Bazley's bounds for a two-electron quantum dot, with screened Coulomb repulsion

Two electrons in ℝ² have H = ½(p₁² + p₂² + r₁² + r₂²) + V in oscillator units, with V = 50/(0.25r + r³) at distance r. E is the second level with relative angular momentum 2 (a singlet) and an unexcited centre of mass.

Bounds are rounded outwards (lower ones down, upper ones up). Gaps come from the printed numbers.

Write the state as f(r) times the free r² exp(−r²/4). On f, H = 4 + K + V, and means ⟨…⟩ have the weight r⁵ exp(−r²/2). Here Krᵏ = k rᵏ − k(k + 4) rᵏ⁻², so Kr² = −12 + 2r² and Kr⁴ = −32r² + 4r⁴. ⟨Krᵏ⟩ = 0 and ⟨r⟩ = μ = (15/8)√(π/2) ≈ 2.349964 give ⟨r²⟩ = 6, ⟨r³⟩ = 7μ, ⟨r⁴⟩ = 48, ⟨r⁵⟩ = 63μ, ⟨r⁶⟩ = 480, ⟨r⁷⟩ = 693μ, ⟨r⁸⟩ = 5760, ⟨r⁹⟩ = 9009μ and ⟨r¹¹⟩ = 135135μ.

K has eigenfunctions f₀ = 1, f₁ = 1 − (1/6)r² and f₂ = 1 − (1/3)r² + (1/48)r⁴, at 0, 2 and 4, and ⟨f₁²⟩ = ⟨1 − (1/3)r² + (1/36)r⁴⟩ = 1 − 2 + 4/3 = 1/3 and ⟨f₂²⟩ = ⟨1 − (2/3)r² + (11/72)r⁴ − (1/72)r⁶ + (1/2304)r⁸⟩ = 1 − 4 + 22/3 − 20/3 + 5/2 = 1/6. If P projects on the first n, Schwarz's inequality gives Bazley's V ≥ P(PV⁻¹P)⁻¹P. K plus this smaller operator is an n × n matrix with all other levels untouched, so its levels are lower bounds. V⁻¹ = (0.25r + r³)/50 needs
⟨f₀|0.25r + r³|f₀⟩ = ⟨(1/4)r + r³⟩ = (1/4)μ + 7μ = (29/4)μ
⟨f₀|0.25r + r³|f₁⟩ = ⟨(1/4)r + (23/24)r³ − (1/6)r⁵⟩ = (1/4)μ + (161/24)μ − (21/2)μ = −(85/24)μ
⟨f₁|0.25r + r³|f₁⟩ = ⟨(1/4)r + (11/12)r³ − (47/144)r⁵ + (1/36)r⁷⟩ = (1/4)μ + (77/12)μ − (329/16)μ + (77/4)μ = (257/48)μ
⟨f₀|0.25r + r³|f₂⟩ = ⟨(1/4)r + (11/12)r³ − (21/64)r⁵ + (1/48)r⁷⟩ = (1/4)μ + (77/12)μ − (1323/64)μ + (231/16)μ = (83/192)μ
⟨f₁|0.25r + r³|f₂⟩ = ⟨(1/4)r + (7/8)r³ − (277/576)r⁵ + (29/384)r⁷ − (1/288)r⁹⟩ = (1/4)μ + (49/8)μ − (1939/64)μ + (6699/128)μ − (1001/32)μ = −(367/128)μ
⟨f₂|0.25r + r³|f₂⟩ = ⟨(1/4)r + (5/6)r³ − (181/288)r⁵ + (43/288)r⁷ − (127/9216)r⁹ + (1/2304)r¹¹⟩ = (13711/3072)μ.
Normalized, V⁻¹ ≈ [[0.3407, −0.2883, 0.04977], [−0.2883, 0.7549, −0.5717], [0.04977, −0.5717, 1.259]], which is inverted before rounding.
For n = 2, inverting and adding K gives [[4.336, 1.656], [1.656, 3.957]], with second eigenvalue 4.1465 + √(0.1895² + 1.656²) ≈ 5.813. Merging all its eigenvalues, 2.480 and 5.813, with the untouched 4, 6, … leaves E − 4 ≥ 4.000.
For n = 3, inverting and adding K gives [[5.0964, 2.7344, 1.0406], [2.7344, 5.4864, 1.4756], [1.0406, 1.4756, 5.4237]], with second eigenvalue 4.538 < 6, so E − 4 ≥ 4.537.

Rayleigh–Ritz in the same functions gives upper bounds. Here are the bounds on E − 4, with gaps relative to V's shift of this level, about 2.68.
n | lower | upper | gap
2 | 4.000 | 13.795 | 365%
3 | 4.537 | 5.016 | 18%
4 | 4.651 | 4.706 | 2.1%
8 | 4.68154 | 4.68183 | 0.011%
16 | 4.6817858 | 4.6817899 | 0.00015%
32 | 4.68178756 | 4.68178771 | 5.6×10⁻⁶%
Even functions miss the cusp f′(0)/f(0) = 40. Inner projections and Rayleigh–Ritz on 12 powers of r, odd ones included (70 ms), give 4.681787658 ≤ E − 4 ≤ 4.681787683. Altogether 8.681787658 ≤ E ≤ 8.681787683.